Certifying the spin gap of a C₈H₈ hydrocarbon with one pentagon in the Hubbard model

The molecule is C₈H₈, with the SMILES C=CC1=CC=CC1=C. Its eight carbons, numbered in that order, have one π orbital each, and the eight bonds are 1–2–…–8 and 3–7. The Hamiltonian is H = −t Σ hᵢⱼ + U Σ nᵢ↑nᵢ↓, where hᵢⱼ = Σσ (c†ᵢσ cⱼσ + h.c.) hops along a bond. Here t = 1 and U = 3, so energies are in units of t.

For eight π electrons in this finite lattice model, E(S) is the lowest energy with total spin S. Which spin lies lowest, and by how much?

Bounds are rounded outwards (lower ones down, upper ones up). Gaps and percentages come from the rounded numbers.

The Hückel levels are −2.243, −1.286, −1, −0.441, 0.227, 1, 1.690 and 2.053, so eight free electrons close a shell below a gap of 0.668. Atom by atom, the frontier orbitals are (0.53, 0.24, −0.43, −0.39, 0.26, 0.50, −0.04, −0.09) at −0.441 and (0.33, −0.07, −0.31, 0.30, 0.24, −0.36, −0.16, 0.70) at 0.227. The odd ring on atoms 3, 4, 5, 6 and 7 puts the graph outside Lieb's theorem. The table has the first four of the five possible spins.

S | multiplets | free electrons | E(S) ≤ (numerical eigenvector)
0 | 1,764 | −9.94 | −5.363
1 | 2,352 | −9.27 | −5.060
2 | 720 | −7.27 | −3.881
3 | 63 | −4.30 | −2.358

The trial states suggest Δ = E(1) − E(0) ≈ 0.303, but a positive lower bound on Δ needs a lower bound on E(1) above −5.363. We minimize ⟨H⟩ over moments for which ⟨A†B⟩ is a positive semidefinite matrix, and verify the dual solution in interval arithmetic. The sector enters as ⟨A†Z⟩ = 0 for Z = Σnᵢ − 8 and the total Sᶻ − S and S⁺, which annihilate a multiplet's top state. Rung 0 draws A and B from 1, cᵢσ, nᵢ, nᵢ↑nᵢ↓, cᵢ↑cᵢ↓ and the spins Sᵢ, and each later rung adds a family, all together with adjoints, spin-rotated images and i ↔ j.

rung | added | moments | seconds | E(0) ≥ | E(1) ≥ | Δ ≥ | Δ ≤
0 | – | 212 and 388 | 0.2 | −9.785 | −9.205 | −3.842 | 4.725
1 | nᵢ↓cᵢ↑ on the 8 atoms | 296 and 556 | 0.3 | −6.029 | −5.582 | −0.219 | 0.969
2 | Sᶻᵢcⱼ↑ + S⁻ᵢcⱼ↓ on the 8 bonds | 590 and 1174 | 1.6 | −5.603 | −5.271 | 0.092 | 0.543
3 | Sᶻᵢcₖ↑ + S⁻ᵢcₖ↓ on the 10 pairs i, k two bonds apart | 1166 and 2512 | 9.9 | −5.491 | −5.208 | 0.155 | 0.431
4 | c†ᵢσ cⱼσ′ and cᵢσ cⱼσ′ on the 8 bonds | 1422 and 3199 | 18 | −5.489 | −5.204 | 0.159 | 0.429
5 | c†ⱼ↓cᵢ↑cᵢ↓ on the 8 bonds | 1972 and 4368 | 42 | −5.477 | −5.176 | 0.187 | 0.417

Rung 2 is the first to prove Δ > 0, and the last bracket is 76% as wide as the expected gap. For the other spins, rung 1 without the condition on S⁺ gives E(S) ≥ −4.450 for all S ≥ 2. So the ground state is a singlet, and these bounds put every other spin at least 0.187 higher. Here the sectors are small enough for verified Cholesky factorizations of H − E. With the numerical eigenvectors they give −5.3637 ≤ E(0) ≤ −5.3636 and −5.0607 ≤ E(1) ≤ −5.0606, so 0.3029 ≤ Δ ≤ 0.3031. The differences of each rung's two lower bounds, 0.447, 0.332, 0.283, 0.285 and 0.301 from rung 1 on, are only estimates. At rung 2, a rotation-invariant mixture with only ⟨S²⟩ ≥ 2 has 590 moments and gives E(1) ≥ −5.636, a loss of 0.365. Keeping Sᶻ = 1 but dropping the condition on S⁺ gives −5.280, a loss of 0.009.

Some uncertified moments at rung 5, beside the trial states', are:

moment | S = 0, optimum | S = 0, trial | S = 1, optimum | S = 1, trial
⟨Sᶻ₁⟩ | 0.000 | 0.000 | 0.240 | 0.260
⟨Sᶻ₂⟩ | 0.000 | 0.000 | −0.033 | −0.076
⟨Sᶻ₃⟩ | 0.000 | 0.000 | 0.165 | 0.211
⟨Sᶻ₄⟩ | 0.000 | 0.000 | 0.126 | 0.111
⟨Sᶻ₅⟩ | 0.000 | 0.000 | 0.027 | 0.003
⟨Sᶻ₆⟩ | 0.000 | 0.000 | 0.240 | 0.283
⟨Sᶻ₇⟩ | 0.000 | 0.000 | −0.063 | −0.112
⟨Sᶻ₈⟩ | 0.000 | 0.000 | 0.298 | 0.319
⟨h₁₂⟩ | 1.397 | 1.452 | 1.195 | 1.235
⟨h₂₃⟩ | 0.865 | 0.788 | 1.038 | 1.040
⟨h₃₄⟩ | 1.209 | 1.303 | 0.727 | 0.619
⟨h₃₇⟩ | 0.666 | 0.609 | 0.820 | 0.807
⟨h₄₅⟩ | 0.894 | 0.788 | 1.255 | 1.379
⟨h₅₆⟩ | 1.290 | 1.392 | 0.884 | 0.794
⟨h₆₇⟩ | 0.772 | 0.691 | 0.957 | 0.968
⟨h₇₈⟩ | 1.365 | 1.442 | 1.083 | 1.120
electrons per orbital at −1.000 | 1.769 | 1.757 | 1.756 | 1.805
electrons per orbital at −0.441 | 1.620 | 1.718 | 1.099 | 1.029
electrons per orbital at 0.227 | 0.436 | 0.346 | 0.932 | 0.987
electrons per orbital at 1.000 | 0.187 | 0.197 | 0.241 | 0.218

For other values of U the first rungs give these lower bounds on Δ.

U | E(0) ≤ | E(1) ≤ | difference | rung 1 | rung 2 | rung 3
1 | −8.072 | −7.572 | 0.500 | 0.388 | 0.450 | 0.467
2 | −6.551 | −6.167 | 0.384 | 0.051 | 0.247 | 0.288
4 | −4.463 | −4.216 | 0.247 | −0.386 | −0.004 | 0.076
8 | −2.545 | −2.407 | 0.138 | −0.496 | −0.089 | 0.003
16 | −1.324 | −1.253 | 0.071 | −0.335 | −0.057 | 0.006